Entropy of multiple bonds with restricted valence on the square lattice

Each edge of the infinite square lattice has a bond order from 0 to 3, and the four orders at a vertex must sum to 4 or 5. All such assignments have weight 1. Bound κ = lim Z^(1/N), where Z sums these weights on a rectangle of N vertices, with the outgoing edges free. The entropy per vertex is ln κ.

Bounds are rounded outwards (lower ones down, upper ones up), and the gaps between them come from the printed numbers.

Let λₙ and μₙ be the growth factors of Z per row on an open strip and on a cylinder, with rows of n vertices. Building Z column by column instead uses a matrix S that is symmetric, because the weights are mirror symmetric. Rayleigh's principle for S, with half of a strip as trial vector, gives κ^(n−m) ≥ λₙ/λₘ for even m < n, and tr Sⁿ gives κⁿ ≤ μₙ for even n (Calkin–Wilf).

Each growth factor is the top eigenvalue of a transfer matrix T, in which a row stands for the n edges that lead to the next. Rows equivalent under spatial symmetry form one class. Entry (i, j) sums the weights of all rows of class j that can follow one of class i. Rows that are forbidden, or that nothing can follow, are left out.

With no vertices a row is one free edge, so λ₀ = 4.
Strip of 1, on 0, 1, 2, 3: T = [5 7 7 5; 7 7 5 3; 7 5 3 1; 5 3 1 0] maps (49, 48, 37, 22) to (950, 930, 716, 426), so 716/37 ≤ λ₁ ≤ 950/49. Numerically, λ₁ ≈ 19.374.
Strip of 2, on 00, 01, 02, 03, 11, 12, 13, 22, 23, 33: T = [9 20 16 8 13 24 16 13 20 9; 10 21 16 9 12 21 14 10 15 6; 8 16 14 10 8 14 10 6 8 2; 4 9 10 9 4 7 6 2 2 0; 13 24 16 8 13 20 12 9 12 5; 12 21 14 7 10 15 8 6 7 2; 8 14 10 6 6 8 5 2 2 0; 13 20 12 4 9 12 4 5 4 1; 10 15 8 2 6 7 2 2 1 0; 9 12 4 0 5 4 0 1 0 0] maps (41, 38, 28, 15, 39, 31, 19, 27, 18, 13) to (4080, 3794, 2746, 1498, 3892, 3108, 1897, 2708, 1795, 1283), so 2746/28 ≤ λ₂ ≤ 2708/27. Numerically, λ₂ ≈ 99.640.
Cylinder of 2, joined both ways round, on 00, 01, 02, 03, 11, 12, 13, 22, 23, 33: T = [5 6 0 0 7 8 0 7 6 5; 3 7 4 0 4 7 3 3 5 2; 0 4 7 3 0 3 5 0 2 0; 0 0 3 5 0 0 2 0 0 0; 7 8 0 0 7 6 0 5 4 3; 4 7 3 0 3 5 2 2 3 1; 0 3 5 2 0 2 3 0 1 0; 7 6 0 0 5 4 0 3 2 1; 3 5 2 0 2 3 1 1 1 0; 5 4 0 0 3 2 0 1 0 0] maps (211, 159, 60, 10, 205, 134, 41, 152, 85, 88) to (6530, 4924, 1863, 312, 6352, 4151, 1273, 4706, 2638, 2726), so 6530/211 ≤ μ₂ ≤ 312/10. Numerically, μ₂ ≈ 30.977.

Each eigenvalue lies between a Rayleigh quotient and the largest ratio (Tv)ᵢ/vᵢ of a positive vector (Collatz–Wielandt), and what follows uses those enclosures unrounded, or the exact values. The table takes the best m, and gives the least gap so far in ln κ over the entropy, Δ ≈ 1.64 per vertex. The time at n = 5 includes finding μ₅.
n | m | κ ≥ | κ ≤ | gap/Δ | time
1 | 0 | 4.8434 | – | – | <0.01 s
2 | 0 | 4.9910 | 5.5657 | 6.6% | <0.01 s
3 | 2 | 5.1365 | – | 4.9% | <0.01 s
4 | 2 | 5.1439 | 5.2030 | 0.70% | <0.01 s
5 | 4 | 5.1534 | – | 0.58% | 0.03 s
6 | 4 | 5.1541 | 5.1660 | 0.14% | 0.07 s
7 | 6 | 5.1552 | – | 0.13% | 0.07 s
8 | 6 | 5.1553 | 5.1586 | 0.039% | 2 s
9 | 8 | 5.1555 | – | 0.037% | 2 s

Parity matters here: μ₃^(1/3) = 5.053 is below κ. The trial vector may also weight the states 0, 1, 2, 3 along each side of the strip: (6, 6, 5, 3) lifts √(λ₂/λ₀) from 4.9910 to 5.1057, and (1, 4, 1, 1) lifts √(λ₄/λ₂) from 5.1439 to 5.1546.

Altogether 5.1555 ≤ κ ≤ 5.1586, so 1.64006 ≤ ln κ ≤ 1.64067. With activities exp(∓0.1/2) for state 3, μ₈ gives κ ≤ 5.1088 and κ ≤ 5.2105. By convexity, with κ ≥ 5.1555, its share ρ of the edges obeys 0.090 ≤ ρ ≤ 0.107.